Two-electron density-matrix bounds for triplet CrF₄, (12e, 11o)

The model geometry, chosen for the triplet, is Td, with these bond lengths in Å: each Cr–F 1.71. H is the Coulomb Hamiltonian of 12 electrons in the 11 natural orbitals of a ³A₂ CASSCF/def2-SVP solution, with 24 inner orbitals (11 a₁, 1 a₂, 6 b₁, 6 b₂) kept full. This finite model is defined by its integrals in double precision, and its lower bounds say nothing about the continuum.

Orbitals (C2v labels; main atomic weights; outer means beyond the valence shells):
1 (a₂): π(Cr–F); F 2p 89%, Cr 3d 11%
2 (a₁): σ(Cr–F); F 2p 97%
3 (b₁): σ(Cr–F2, Cr–F3); F2/F3 2p 76%, Cr 3d 23%
4 (b₂): σ(Cr–F1, Cr–F4); F1/F4 2p 76%, Cr 3d 23%
5 (a₁): σ(Cr–F); F 2p 76%, Cr 3d 23%
6 (a₂), 7 (a₁): Cr 3d
8 (b₁): σ*(Cr–F2, Cr–F3); Cr 3d 66%, F2/F3 2p 20%, non-valence 10%
9 (b₂): σ*(Cr–F1, Cr–F4); Cr 3d 66%, F1/F4 2p 20%, non-valence 10%
10 (a₁): σ*(Cr–F); Cr 3d 65%, F 2p 22%, non-valence 11%
11 (a₁): partly outer F p

The determinant Φ with occupations |22222110000⟩ and unpaired spins up lies at −1440.5862 hartree. E is H's lowest triplet eigenvalue, in millihartree (mEh) from there, and −E will be called the correlation energy. How closely does each positivity condition bound E, and what does it forbid?

Energy bounds are rounded outwards (lower ones down, upper ones up). The gaps and percentages that follow come from the printed numbers, and are rounded down where marked ≥.

⟨H⟩ is linear in the one- and two-electron density matrices (the moments), so its minimum under conditions that every state obeys is a lower bound, here certified in interval arithmetic. The minimizing moments are called the optimum. With annihilators a, occupations n = a†a and their total N, ⟨B†B⟩ ≥ 0 for any linear combination B of monomials aa (D), a†a† (Q) or a†a (G). For aaa (T1) or a†aa (T2), the three-electron terms cancel in ⟨B†B + BB†⟩ ≥ 0. T2′ is ⟨B†B + CC†⟩ ≥ 0, where C is of type a†aa and B adds single annihilators to it. The moments are averaged over the triplet (Ψ's below, too), and obey the sum rules ⟨S²⟩ = 2 and ⟨X(N − 12)⟩ = 0 for X = 1 or a†a. So the 12 electrons form 20 singlet and 46 triplet pairs, and the 10 holes 14 and 31. The 1,045 distinct moments fill blocks of these sizes.
operators | A₁ | A₂ | B₁ | B₂
D, Q, spin 0 | 24 | 14 | 14 | 14
D, Q, spin 1 | 13 | 14 | 14 | 14
G, spin 0 | 37 | 28 | 28 | 28
G, spin 1 | 37 | 28 | 28 | 28
T1, spin 1/2 | 116 | 108 | 108 | 108
T1, spin 3/2 | 33 | 44 | 44 | 44
T2, spin 1/2 | 353 | 326 | 326 | 326
T2, spin 3/2 | 149 | 152 | 152 | 152

H couples Φ by V = 155 mEh to a function with occupations |22121111010⟩ that lies Δ = 1509 above it, so those two alone reach about Δ/2 − √(V² + Δ²/4) = −16. Full CI (24,540 ³A₂ functions) gives a state Ψ with the leading weights |22222110000⟩ 0.912, |22121111010⟩ 0.0091, |22211110110⟩ 0.0091, |22022112000⟩ 0.0084, |22202110200⟩ 0.0084, |22220110020⟩ 0.0040 and occupations 1.993, 1.978, 1.953, 1.953, 1.952, 1.006, 1.000, 0.050, 0.050, 0.050, 0.016. Ψ proves E ≤ −127.894 and is numerically exact, so a lower bound's gap to that is its own slack. Among cheaper upper bounds, CISD (351 functions) gives −116.3, CISDT (2,447 functions) gives −123.6 and CISDTQ (8,366 functions) gives −127.21, with excitations counted by orbital occupations.

In the ladder, Pauli caps each spin orbital at one electron. An eigenvalue is the least value of a condition's mean square over B with coefficients of norm 1, and the last column has those below −10⁻⁵ of the next two conditions, at each optimum.
conditions | E ≥ | gap | gap over −E | seconds | eigenvalues
D | −6470 | 6342.106 | 4959% | 0.8 | Q −5.0, G −30
D+Pauli | −5934 | 5806.106 | 4540% | 0.5 | Q −1.0, G −9.7
DQ | −1827 | 1699.106 | 1329% | 0.9 | G −3.6, T1 −0.50
DG | −157.3 | 29.406 | 23% | 1.0 | Q −0.057, T1 −0.052
DQG | −149.5 | 21.606 | 17% | 1.3 | T1 −0.014, T2 −0.018
DQG+T1 | −137.82 | 9.926 | 7.8% | 4.2 | T2 −0.0056, T2′ −0.0081
DQG+T2 | −133.65 | 5.756 | 4.5% | 28 | T1 −0.00038, T2′ −0.0019
DQG+T1+T2 | −133.57 | 5.676 | 4.4% | 32 | T2′ −0.0018
DQG+T1+T2′ | −129.481 | 1.587 | 1.2% | 34 | –

D alone lets orbital 1 [π(Cr–F)] hold 6.14 electrons, and Pauli closes 8.5% of the D gap.

The D+Pauli optimum violates Q, for example on orbitals 1 [π(Cr–F)] and 2 [σ(Cr–F)]. For B = a†₁↑a†₂↑, B†B = (1−n₁↑)(1−n₂↑) = 1 − n₁↑ − n₂↑ + n₁↑n₂↑ has the rounded mean 0.000 in Ψ, but −0.960 in that optimum. In all, Q closes 71% of the D+Pauli gap. Imposing this inequality alone gives E ≥ −5648, or 7.0% of the gain from Q. All of Q on these 2 orbitals gives E ≥ −5622, or 7.6% of that gain.

The DQ optimum violates G, for example on orbitals 1 [π(Cr–F)] and 6 [Cr 3d]. For B = a†₁↑a₆↑, B†B = (1−n₁↑)n₆↑ = n₆↑ − n₁↑n₆↑ has the mean 0.003 in Ψ, but −1.203 in that optimum. In all, G closes 99% of the DQ gap. Imposing this inequality alone gives E ≥ −1819, or 0.5% of the gain from G. All of G on these 2 orbitals gives E ≥ −1801, or 1.5% of that gain.

The DG optimum violates Q, for example on orbitals 5 [σ(Cr–F)] and 7 [Cr 3d]. Take B₁ = a†₇↑a†₇↓ and B₂ = a†₅↑a†₅↓.
rounded mean of | Ψ | DG
B₁†B₁ = (1−n₇↑)(1−n₇↓) = 1 − n₇↑ − n₇↓ + n₇↑n₇↓ | 0.000 | 0.011
B₂†B₂ = (1−n₅↑)(1−n₅↓) = 1 − n₅↑ − n₅↓ + n₅↑n₅↓ | 0.007 | 0.009
B₁†B₂ = a₇↓a₇↑a†₅↑a†₅↓ = a†₅↑a†₅↓a₇↓a₇↑ | 0.000 | −0.026
In the last column the cross term's size exceeds the Cauchy–Schwarz limit √(0.011×0.009) = 0.010. For B = B₁ + B₂, ⟨B†B⟩ = 0.011 + 0.009 − 2×0.026 = −0.032, against 0.007 in Ψ. In all, Q closes 27% of the DG gap. Imposing this 2×2 block alone gains next to nothing. All of Q on these 2 orbitals gains next to nothing.

The DQG optimum violates T1, for example on orbitals 7 [Cr 3d] and 8 [σ*(Cr–F2, Cr–F3)]. For B = a₈↑a₇↓a₇↑ (braces are anticommutators), {B†, B} = n₇↑n₇↓n₈↑ + (1−n₇↑)(1−n₇↓)(1−n₈↑) = 1 − n₇↑ − n₇↓ − n₈↑ + n₇↑n₇↓ + n₇↑n₈↑ + n₇↓n₈↑ has the mean 0.0002 in Ψ, but −0.0018 in that optimum. In all, T1 closes 54% of the DQG gap. Imposing this inequality alone gains next to nothing. All of T1 on these 2 orbitals gains next to nothing.

The DQG optimum violates T2, for example on orbitals 6, 7 [Cr 3d] and 10 [σ*(Cr–F)]. Take B₁ = a†₇↑a₁₀↑a₆↑ and B₂ = a†₇↓a₁₀↑a₆↓.
rounded mean of | Ψ | DQG
{B₁†, B₁} = n₆↑(1−n₇↑)n₁₀↑ + (1−n₆↑)n₇↑(1−n₁₀↑) = n₇↑ − n₆↑n₇↑ + n₆↑n₁₀↑ − n₇↑n₁₀↑ | 0.1664 | 0.1616
{B₂†, B₂} = n₆↓(1−n₇↓)n₁₀↑ + (1−n₆↓)n₇↓(1−n₁₀↑) | 0.1664 | 0.1604
{B₁†, B₂} = −[n₁₀↑ + (1−n₁₀↑)]a†₆↑a†₇↓a₇↑a₆↓ = −a†₆↑a†₇↓a₇↑a₆↓ | −0.1655 | −0.1640
In the last column the cross term's size exceeds the Cauchy–Schwarz limit √(0.1616×0.1604) = 0.1610. For B = B₁ + B₂, ⟨B†B + BB†⟩ = 0.1616 + 0.1604 − 2×0.1640 = −0.0060, against 0.0018 in Ψ. In all, T2 closes 73% of the DQG gap. Imposing this 2×2 block alone gains next to nothing. All of T2 on these 3 orbitals gains next to nothing.

T2 closes 43% of the DQG+T1 gap. Its eigenvalue −0.0056 at that optimum belongs to B = 0.45 n₆↑a₈↑ + 0.45 n₆↓a₈↑ − 0.26 n₃↑a₈↑ + 0.25 n₇↑a₈↑ + 0.25 n₇↓a₈↑ + …

T2′ closes 72% of the DQG+T1+T2 gap. Its eigenvalue −0.0018 at that optimum belongs to B = 0.82 a₁↑ − 0.24 n₆↑a₁↑ − 0.24 n₆↓a₁↑ + 0.16 a₆↑ + 0.11 a†₁↓a₆↓a₆↑ + …

The optima's moments, here and above, are uncertified. In this selection, n with no arrow counts both spins, and S is an orbital's spin.
rounded mean of | Ψ | DQG+T1+T2′ | DQG+T1 | DQG | DQ
n₁ | 1.993 | 1.992 | 1.992 | 1.991 | 1.255
n₂ | 1.978 | 1.977 | 1.976 | 1.972 | 1.254
n₃, n₄ | 1.953 | 1.951 | 1.947 | 1.944 | 1.299
n₅ | 1.952 | 1.951 | 1.947 | 1.943 | 1.281
n₆ | 1.006 | 1.006 | 0.994 | 0.988 | 0.999
n₇ | 1.000 | 1.000 | 0.995 | 0.995 | 1.004
n₈, n₉ | 0.050 | 0.052 | 0.062 | 0.068 | 0.950
n₁₀ | 0.050 | 0.052 | 0.061 | 0.067 | 0.963
n₁₁ | 0.016 | 0.016 | 0.016 | 0.020 | 0.746
a†₈↑a†₈↓a₃↓a₃↑ | −0.092 | −0.092 | −0.097 | −0.103 | −0.370
a†₁₀↑a†₁₀↓a₅↓a₅↑ | −0.063 | −0.064 | −0.069 | −0.082 | −1.109
a†₈↑a†₈↓a₅↓a₅↑ | −0.029 | −0.029 | −0.029 | −0.031 | 0.604
S₆·S₇ | 0.248 | 0.248 | 0.246 | 0.246 | −0.015
S₈·S₁₀ | −0.008 | −0.009 | −0.008 | −0.005 | 0.101

So −129.481 ≤ E ≤ −127.894. CISD provably holds at least 116.3/149.5 ≥ 77.7% of the correlation energy by DQG, and 116.3/129.481 ≥ 89.8% by DQG+T1+T2′.